From D towards DQG, one inequality at a time: triplet ozone (O₃), (6e, 6o)

The model geometry, chosen for the triplet, is C2v, with these bond lengths in Å: O1–O2, O2–O3 1.27. Angle: O1–O2–O3 131°. H is the Coulomb Hamiltonian of 6 electrons in the 6 natural orbitals of a ³B₁ CASSCF/def2-TZVP solution, with 9 inner orbitals (4 a₁, 1 a₂, 1 b₁, 3 b₂) kept full. This finite model is defined by its integrals in double precision, and its lower bounds say nothing about the continuum.

Orbitals (C2v labels; main atomic weights):
1 (a₁): in-plane π(O–O); O1/O3 2p 47%, O2 2p 40%
2 (b₂): σ(O–O); O1/O3 2p 50%, O2 2p 47%
3 (a₁): in-plane π*(O–O); O1/O3 2p 75%, O2 2p 20%
4 (b₁): π*(O–O); O2 2p 52%, O1/O3 2p 48%
5 (a₁): σ*(O–O); O1/O3 2p 53%, O2 2s 18%
6 (b₂): σ*(O–O); O1/O3 2p 45%, O2 2p 39%

The determinant Φ with occupations |221100⟩ and unpaired spins up lies at −224.3224 hartree. E is H's lowest triplet eigenvalue, in millihartree (mEh) from there, and −E will be called the correlation energy. Starting from the D lower bound, how much does each short violated inequality of type Q or G buy?

Energy bounds are rounded outwards (lower ones down, upper ones up). The gaps and percentages that follow come from the printed numbers.

⟨H⟩ is linear in the one- and two-electron density matrices (the moments), so its minimum under conditions that every state obeys is a lower bound, here certified in interval arithmetic. The minimizing moments are called the optimum. With annihilators a, occupations n = a†a and their total N, ⟨B†B⟩ ≥ 0 for any linear combination B of monomials aa (D), a†a† (Q) or a†a (G). With S_z = S = 1, the sum rules are ⟨X(N↑ − 4)⟩ = ⟨X(N↓ − 2)⟩ = ⟨XS₊⟩ = 0 for X = 1 or a†a.

Full CI (51 ³B₁ functions) gives a state Ψ with the leading weights |221100⟩ 0.967, |111111⟩ 0.0085, |021120⟩ 0.0056, |201102⟩ 0.0054, |210111⟩ 0.0024, |201120⟩ 0.0021 and occupations 1.972, 1.968, 1.000, 1.000, 0.033, 0.026. Ψ proves E ≤ −69.55 and is numerically exact, so a lower bound's gap to that is its own slack. D gives E ≥ −2057.6, a gap of 2858% of the correlation energy, and DQG gives E ≥ −72.46 (4.2%, in 0.4 s). Each step below finds a few monomials that expose a violation in the last optimum, imposes the condition on all their combinations (a small block of its matrix), and minimizes again. Progress is given as a share of the way from D to DQG. Moments are uncertified, and those of the D optimum include the occupations 2.606, 2.834, 0.223, 0.000, 0.180, 0.158.

Step 1. The optimum violates G on orbitals 1 [in-plane π(O–O)] and 2 [σ(O–O)]. For B = a†₂↑a₁↑, B†B = n₁↑(1−n₂↑) = n₁↑ − n₁↑n₂↑ has the mean 0.013 in Ψ, but −3.487 in that optimum. Then E ≥ −1482.0, up by 575.6, and 29% of the way.

Step 2. The optimum violates G on orbitals 1 [in-plane π(O–O)] and 3 [in-plane π*(O–O)]. For B = a†₁↑a₃↑, B†B = (1−n₁↑)n₃↑ = n₃↑ − n₁↑n₃↑ has the mean 0.012 in Ψ, but −1.499 in that optimum. Then E ≥ −1438.6, up by 43.4, and 31% of the way.

Step 3. The optimum violates G on orbitals 2 [σ(O–O)] and 3 [in-plane π*(O–O)]. For B = a†₂↑a₃↑, B†B = (1−n₂↑)n₃↑ = n₃↑ − n₂↑n₃↑ has the mean 0.014 in Ψ, but −1.238 in that optimum. Then E ≥ −1190.7, up by 247.9, and 44% of the way.

Step 4. The optimum violates G on orbitals 1 [in-plane π(O–O)] and 2 [σ(O–O)]. Take B₁ = a†₁↓a₂↓ and B₂ = a†₂↑a₁↑.
rounded mean of | Ψ | after step 3
B₁†B₁ = (1−n₁↓)n₂↓ = n₂↓ − n₁↓n₂↓ | 0.014 | 0.045
B₂†B₂ = n₁↑(1−n₂↑) = n₁↑ − n₁↑n₂↑ | 0.013 | 0.000
B₁†B₂ = a†₂↓a₁↓a†₂↑a₁↑ = a†₂↑a†₂↓a₁↓a₁↑ | 0.003 | −1.249
In the last column B₂ has a mean square of about zero, which by Cauchy–Schwarz leaves no room for such a cross term. For B = B₁ + B₂, ⟨B†B⟩ = 0.045 + 0.000 − 2×1.249 = −2.453, against 0.033 in Ψ. Then E ≥ −1111.6, up by 79.1, and 48% of the way.

Step 5. The optimum violates G on orbitals 1 [in-plane π(O–O)], 2 [σ(O–O)] and 3 [in-plane π*(O–O)]. Take B₁ = a†₃↑a₂↑ and B₂ = a†₁↑a₂↑.
rounded mean of | Ψ | after step 4
B₁†B₁ = n₂↑(1−n₃↑) = n₂↑ − n₂↑n₃↑ | 0.005 | −0.171
B₂†B₂ = (1−n₁↑)n₂↑ = n₂↑ − n₁↑n₂↑ | 0.011 | −0.288
B₁†B₂ = −n₂↑a†₁↑a₃↑ | −0.006 | 1.072
The last column's −0.288 for B₂ is already impossible, and the cross term makes it worse. For B = B₁ − B₂, ⟨B†B⟩ = −0.171 − 0.288 − 2×1.072 = −2.603, against 0.028 in Ψ. Then E ≥ −1026.8, up by 84.8, and 52% of the way.

Step 6. The optimum violates G on orbitals 1 [in-plane π(O–O)], 2 [σ(O–O)] and 3 [in-plane π*(O–O)]. Take B₁ = a†₁↓a₂↓ and B₂ = a†₂↑a₃↑.
rounded mean of | Ψ | after step 5
B₁†B₁ = (1−n₁↓)n₂↓ = n₂↓ − n₁↓n₂↓ | 0.014 | 0.043
B₂†B₂ = (1−n₂↑)n₃↑ = n₃↑ − n₂↑n₃↑ | 0.014 | 0.000
B₁†B₂ = a†₂↓a₁↓a†₂↑a₃↑ = −a†₂↑a†₂↓a₃↑a₁↓ | −0.002 | 1.173
In the last column B₂ has a mean square of about zero, which by Cauchy–Schwarz leaves no room for such a cross term. For B = B₁ − B₂, ⟨B†B⟩ = 0.043 + 0.000 − 2×1.173 = −2.303, against 0.032 in Ψ. Then E ≥ −966.3, up by 60.5, and 55% of the way.

Step 7. The optimum violates G on orbitals 1 [in-plane π(O–O)], 3 [in-plane π*(O–O)] and 5 [σ*(O–O)]. Take B₁ = a†₃↑a₁↑ and B₂ = a†₃↑a₅↑.
rounded mean of | Ψ | after step 6
B₁†B₁ = n₁↑(1−n₃↑) = n₁↑ − n₁↑n₃↑ | 0.006 | 0.039
B₂†B₂ = (1−n₃↑)n₅↑ = n₅↑ − n₃↑n₅↑ | 0.003 | −0.122
B₁†B₂ = (1 − n₃↑)a†₁↑a₅↑ | 0.000 | 0.710
The last column's −0.122 for B₂ is already impossible, and the cross term makes it worse. For B = B₁ − B₂, ⟨B†B⟩ = 0.039 − 0.122 − 2×0.710 = −1.503, against 0.009 in Ψ. Then E ≥ −957.4, up by 8.9, and 55% of the way.

Step 8. The optimum violates G on orbitals 1 [in-plane π(O–O)], 2 [σ(O–O)] and 5, 6 [σ*(O–O)]. Take B₁ = a†₅↑a₆↑ and B₂ = a†₂↑a₁↑.
rounded mean of | Ψ | after step 7
B₁†B₁ = (1−n₅↑)n₆↑ = n₆↑ − n₅↑n₆↑ | 0.013 | 0.489
B₂†B₂ = n₁↑(1−n₂↑) = n₁↑ − n₁↑n₂↑ | 0.013 | 0.016
B₁†B₂ = a†₆↑a₅↑a†₂↑a₁↑ = a†₂↑a†₆↑a₅↑a₁↑ | −0.002 | −1.199
In the last column the cross term's size exceeds the Cauchy–Schwarz limit √(0.489×0.016) = 0.088. For B = B₁ + B₂, ⟨B†B⟩ = 0.489 + 0.016 − 2×1.199 = −1.893, against 0.022 in Ψ. Then E ≥ −911.7, up by 45.7, and 58% of the way.

Step 9. The optimum violates G on orbitals 1 [in-plane π(O–O)], 2 [σ(O–O)] and 5 [σ*(O–O)]. Take B₁ = a†₅↑a₂↑ and B₂ = a†₁↑a₂↑.
rounded mean of | Ψ | after step 8
B₁†B₁ = n₂↑(1−n₅↑) = n₂↑ − n₂↑n₅↑ | 0.973 | 0.113
B₂†B₂ = (1−n₁↑)n₂↑ = n₂↑ − n₁↑n₂↑ | 0.011 | 0.008
B₁†B₂ = −n₂↑a†₁↑a₅↑ | 0.019 | −0.767
In the last column the cross term's size exceeds the Cauchy–Schwarz limit √(0.113×0.008) = 0.030. For B = B₁ + B₂, ⟨B†B⟩ = 0.113 + 0.008 − 2×0.767 = −1.413, against 1.022 in Ψ. Then E ≥ −891.6, up by 20.1, and 59% of the way.

Step 10. The optimum violates G on orbitals 1 [in-plane π(O–O)] and 5 [σ*(O–O)]. For B = a†₁↑a₅↑, B†B = (1−n₁↑)n₅↑ = n₅↑ − n₁↑n₅↑ has the mean 0.011 in Ψ, but −0.575 in that optimum. Then E ≥ −872.8, up by 18.8, and 60% of the way.

Some later steps, taken in the same way:
step | type | the block's lowest eigenvalue | E ≥ | of the way | gap over −E
15 | G | −0.54 | −682.4 | 69% | 881%
20 | G | −0.35 | −612.1 | 73% | 780%
30 | Q | −0.15 | −471.6 | 80% | 578%
40 | G | −0.15 | −404.8 | 83% | 482%

At step 10, withdrawing the block of step 1, 2, 3, 4, 5, 6, 7, 8, 9 or 10 would cost under 0.1, 100.5, under 0.1, 86.9, 10.8, 59.7, 45.5, 18.6, 24.5 or 18.8 mEh. After step 40, the whole matrices still have an eigenvalue of −0.31 in Q and −0.77 in G.